A strict-correlation bound on the ground state of three electrons hopping on 6 sites of a square lattice

A finite lattice model has three spin-½ electrons, at most two per site. The sites are A (1,0), B (2,0), C (0,1), D (1,1), E (2,1), F (0,2):

    A B
  C D E
  F

The Coulomb pair energy 60/r is rounded to w = 60, 42, 30, 27, 21 at squared distances r² = 1, 2, 4, 5, 8. A pair on one site has w = 90. With n_i counting the particles on site i, the Hamiltonian is Ĥ = T + W, where W is the total repulsion and T hops with amplitude −t = −10 along the bonds AB, AD, BE, CD, CF, DE. E₀ is its lowest eigenvalue.

Bounds are rounded outwards (lower ones down, upper ones up). Gaps come from the printed numbers.

The pair energies are
   A  B  C  D  E  F
A 90 60 42 60 42 27
B    90 27 42 60 21
C       90 60 30 60
D          90 60 42
E             90 27
F                90

Upper bounds. Without hopping, the best configuration (list of occupied sites) is AEF, with repulsion 42 + 27 + 27 = 96, so E₀ ≤ 96. A trial vector from diagonalizing 90 states of least |S_z| gives E₀ ≤ 67.81, with ⟨n⟩ = A 0.51, B 0.61, C 0.21, D 0.29, E 0.56, F 0.83 (rounding makes them total 3.01). Gaps are relative to the 28.19 that hopping gains.

Lower bounds. For any potential u, Ĥ = (T + Σ u_i n_i) + (W − Σ u_i n_i). The first part describes free fermions, and is at least the sum of its lowest filled levels, which are rounded down here. The second is classical, and is at least its minimum over the 50 configurations.
1. Take u = 0. The filled levels sum to −2·21.76 − 11.27 = −54.79. The classical minimum is 96, at AEF. So E₀ ≥ 41.21 (gap 94%).
2. Take the mean field of the trial occupations, Σ_{j≠i} w_ij ⟨n_j⟩ + 45⟨n_i⟩, rounded and shifted: u = (28, 23, 27, 46, 25, 0). The filled levels sum to −2·3.56 + 7.66 = 0.54. The classical minimum is 129 − 96 = 33, at BCD. So E₀ ≥ 33.54 (gap 122%).
3. Maximize over u, which is Kohn–Sham theory with the strictly correlated functional, and round: u = (8, 10, 18, 15, 8, 0). The filled levels sum to −2·11.03 − 4.55 = −26.61. The classical minimum is 114 − 34 = 80, at ACE (tied with AEF, BCF and BDF). So E₀ ≥ 53.39 (gap 51%).

Before u is rounded, mixtures of the free ground states and of the classical minima share one density, A 0.51, B 0.49, C 0.26, D 0.42, E 0.51, F 0.82 (uncertified; rounding makes them total 3.01). The determinant of the filled levels is itself a trial state, with energy at most 77.0. The gap of 14.42 has two sources: the trial vector lies 5.17 above step 3's sum of levels and 9.25 above its classical minimum. Eight of the vector's likeliest configurations are
configuration | repulsion W | Σu | W − Σu above its minimum | probability
AEF | 42 + 27 + 27 = 96 | 16 | 0 | 0.233
BDF | 42 + 21 + 42 = 105 | 25 | 0 | 0.150
BEF | 60 + 21 + 27 = 108 | 18 | 10 | 0.136
ABF | 60 + 27 + 21 = 108 | 18 | 10 | 0.125
ACE | 42 + 42 + 30 = 114 | 34 | 0 | 0.050
DEF | 60 + 42 + 27 = 129 | 23 | 26 | 0.045
ADF | 60 + 27 + 42 = 129 | 23 | 26 | 0.042
BCE | 27 + 60 + 30 = 117 | 36 | 1 | 0.041

Changing the hopping, with u optimized anew and each gap relative to that hopping's gain:
t | E₀ ≥, with u = 0 | E₀ ≥, best u | E₀ ≤ | gap
1 | 90.5 | 94.336 | 95.713 | 480%
3 | 79.5 | 86.55 | 93.14 | 230%
10 | 41.2 | 53.39 | 67.81 | 51%
30 | −68.4 | −52.97 | −31.24 | 17%
100 | −451.7 | −433.55 | −407.96 | 5.1%